The hyperfine ground state of a donor with 91 nuclei

A spin 1/2, S₁, has H = Σ A S₁·I (model values, MHz) with 1 × ²⁰⁹Bi (I = 9/2, A = 40), 6 × ²⁹Si (I = 1/2, A = 30), 6 × ²⁹Si (I = 1/2, A = 15), 6 × ²⁹Si (I = 1/2, A = 10), 12 × ²⁹Si (I = 1/2, A = 6), 12 × ²⁹Si (I = 1/2, A = 3), 24 × ²⁹Si (I = 1/2, A = 2) and 24 × ²⁹Si (I = 1/2, A = 1). Bound the lowest energy E₀.

Bounds are rounded outwards (lower ones down, upper ones up), term by term in the sums for δ. Errors come from the printed bounds.

E₀ is at least the sum of the minima of H's parts, and for spins a ≤ b a dot product lies between −a(b+1) and ab. Nucleus by nucleus, E₀ ≥ −40×(1/2)×(9/2 + 1) − 6×30×(1/2)×(1/2 + 1) − 6×15×(1/2)×(1/2 + 1) − 6×10×(1/2)×(1/2 + 1) − 12×6×(1/2)×(1/2 + 1) − 12×3×(1/2)×(1/2 + 1) − 24×2×(1/2)×(1/2 + 1) − 24×1×(1/2)×(1/2 + 1) = −492.5.

Call the groups' total spins S₂ to S₉. A star of bonds has no sign problem, so by Perron–Frobenius the ground state has each at its largest size, K = 9/2 for S₂, 6×1/2 = 3 for S₃, 6×1/2 = 3 for S₄, 6×1/2 = 3 for S₅, 12×1/2 = 6 for S₆, 12×1/2 = 6 for S₇, 24×1/2 = 12 for S₈ and 24×1/2 = 12 for S₉. Lieb–Mattis gives its total spin, S = |9/2 + 3 + 3 + 3 + 6 + 6 + 12 + 12 − 1/2| = 49. The collinear state gives E₀ ≤ −(1/2)×(40×9/2 + 30×3 + 15×3 + 10×3 + 6×6 + 3×6 + 2×12 + 1×12) = −217.5, and group by group E₀ ≥ −40×(1/2)×(9/2 + 1) − 30×(1/2)×(3 + 1) − 15×(1/2)×(3 + 1) − 10×(1/2)×(3 + 1) − 6×(1/2)×(6 + 1) − 3×(1/2)×(6 + 1) − 2×(1/2)×(12 + 1) − 1×(1/2)×(12 + 1) = −271.

Slice the couplings into nested layers, each with one coupling to a sum of spins S(…):
  10 S₁·S₂ ≥ −10×(1/2)×(9/2 + 1) = −27.5
  15 S₁·S(2,3) ≥ −15×(1/2)×(15/2 + 1) = −63.75
  5 S₁·S(2,3,4) ≥ −5×(1/2)×(21/2 + 1) = −28.75
  4 S₁·S(2,3,4,5) ≥ −4×(1/2)×(27/2 + 1) = −29
  3 S₁·S(2…6) ≥ −3×(1/2)×(39/2 + 1) = −30.75
  S₁·S(2…7) ≥ −1×(1/2)×(51/2 + 1) = −13.25
  S₁·S(2…8) ≥ −1×(1/2)×(75/2 + 1) = −19.25
  S₁·S(2…9) ≥ −1×(1/2)×(99/2 + 1) = −25.25
So E₀ ≥ −237.5.

For spin 1/2 and A > 0 the ground state has every group up and the central spin down, mixed with single flip-flops. Its energy is −ΣAK/2 − δ, where the secular equation reads δ = Σ A²K/(2ΣAK + 2δ − A). Here 2ΣAK = 870 and A²K = 40²×9/2 = 7200, 30²×3 = 2700, 15²×3 = 675, 10²×3 = 300, 6²×6 = 216, 3²×6 = 54, 2²×12 = 48, 1²×12 = 12. The right side falls with δ, so upper and lower bounds alternate, starting from half the largest A:
  δ ≤ 20 gives δ ≥ 7200/870 + 2700/880 + 675/895 + 300/900 + 216/904 + 54/907 + 48/908 + 12/909 ≥ 8.27 + 3.06 + 0.75 + 0.33 + 0.23 + 0.05 + 0.05 + 0.01 = 12.75
  δ ≥ 12.75 gives δ ≤ 7200/855.5 + 2700/865.5 + 675/880.5 + 300/885.5 + 216/889.5 + 54/892.5 + 48/893.5 + 12/894.5 ≤ 8.42 + 3.12 + 0.77 + 0.34 + 0.25 + 0.07 + 0.06 + 0.02 = 13.05
  δ ≤ 13.05 gives δ ≥ 7200/856.1 + 2700/866.1 + 675/881.1 + 300/886.1 + 216/890.1 + 54/893.1 + 48/894.1 + 12/895.1 ≥ 8.41 + 3.117 + 0.766 + 0.338 + 0.242 + 0.06 + 0.053 + 0.013 = 12.999
  δ ≥ 12.999 gives δ ≤ 7200/855.998 + 2700/865.998 + 675/880.998 + 300/885.998 + 216/889.998 + 54/892.998 + 48/893.998 + 12/894.998 ≤ 8.412 + 3.118 + 0.767 + 0.339 + 0.243 + 0.061 + 0.054 + 0.014 = 13.008
So E₀ ≥ −(870/4 + 13.008) = −230.508, and E₀ ≤ −230.499.

From above, couple spins of sizes a and b to c (a ⊗ b → c), step by step. In a coupled state Sᵢ acts as gᵢS(X) (projection theorem), with g = 1 at first. Joining X to Y adds the energy G times the product S(X)·S(Y), where G = Σ A gᵢgⱼ over the bonds between them:
  Align S(2,3,4,5) to 27/2: g = 2/9 for spin 3 and 1/3 for spin 9/2.
  Align S(6,7,8,9) to 36: g = 1/6 for spin 6 and 1/3 for spin 12.
  S₁ with S(2,3,4,5), 1/2 ⊗ 27/2 → 13: product (182 − 0.75 − 195.75)/2 = −7.25, G = 40×(1/3) + 30×(2/9) + 15×(2/9) + 10×(2/9) = 230/9, energy −3335/18; g scales by (0.75 − 7.25)/182 = −1/28 and 29/28.
  S(1…5) with S(6,7,8,9), 13 ⊗ 36 → 49: product (2450 − 182 − 1332)/2 = 468, G = 6×(−1/28)×(1/6) + 3×(−1/28)×(1/6) + 2×(−1/28)×(1/3) + 1×(−1/28)×(1/3) = −5/56, energy −585/14.
So E₀ ≤ −3335/18 − 585/14 = −14305/63, with S = 49.

Diagonalizing 9 states certifies −230.5040 ≤ E₀ ≤ −230.5039 MHz. Measured from the upper end, and relative to the 13.0039 that it gains below the collinear state, the errors are 2015% for nuclei, 311% for groups, 54% for layers, 0.032% for δ's lower bound on E₀ and 26% for the coupled state. At total Sᶻ = 49, ⟨Sᶻ⟩ ≈ −0.471 for S₁, 4.481 for S₂, 2.993 for S₃, 2.998 for S₄, 2.999 for S₅, 5.999 for S₆, 6.000 for S₇, 12.000 for S₈ and 12.000 for S₉, which add up to it apart from rounding.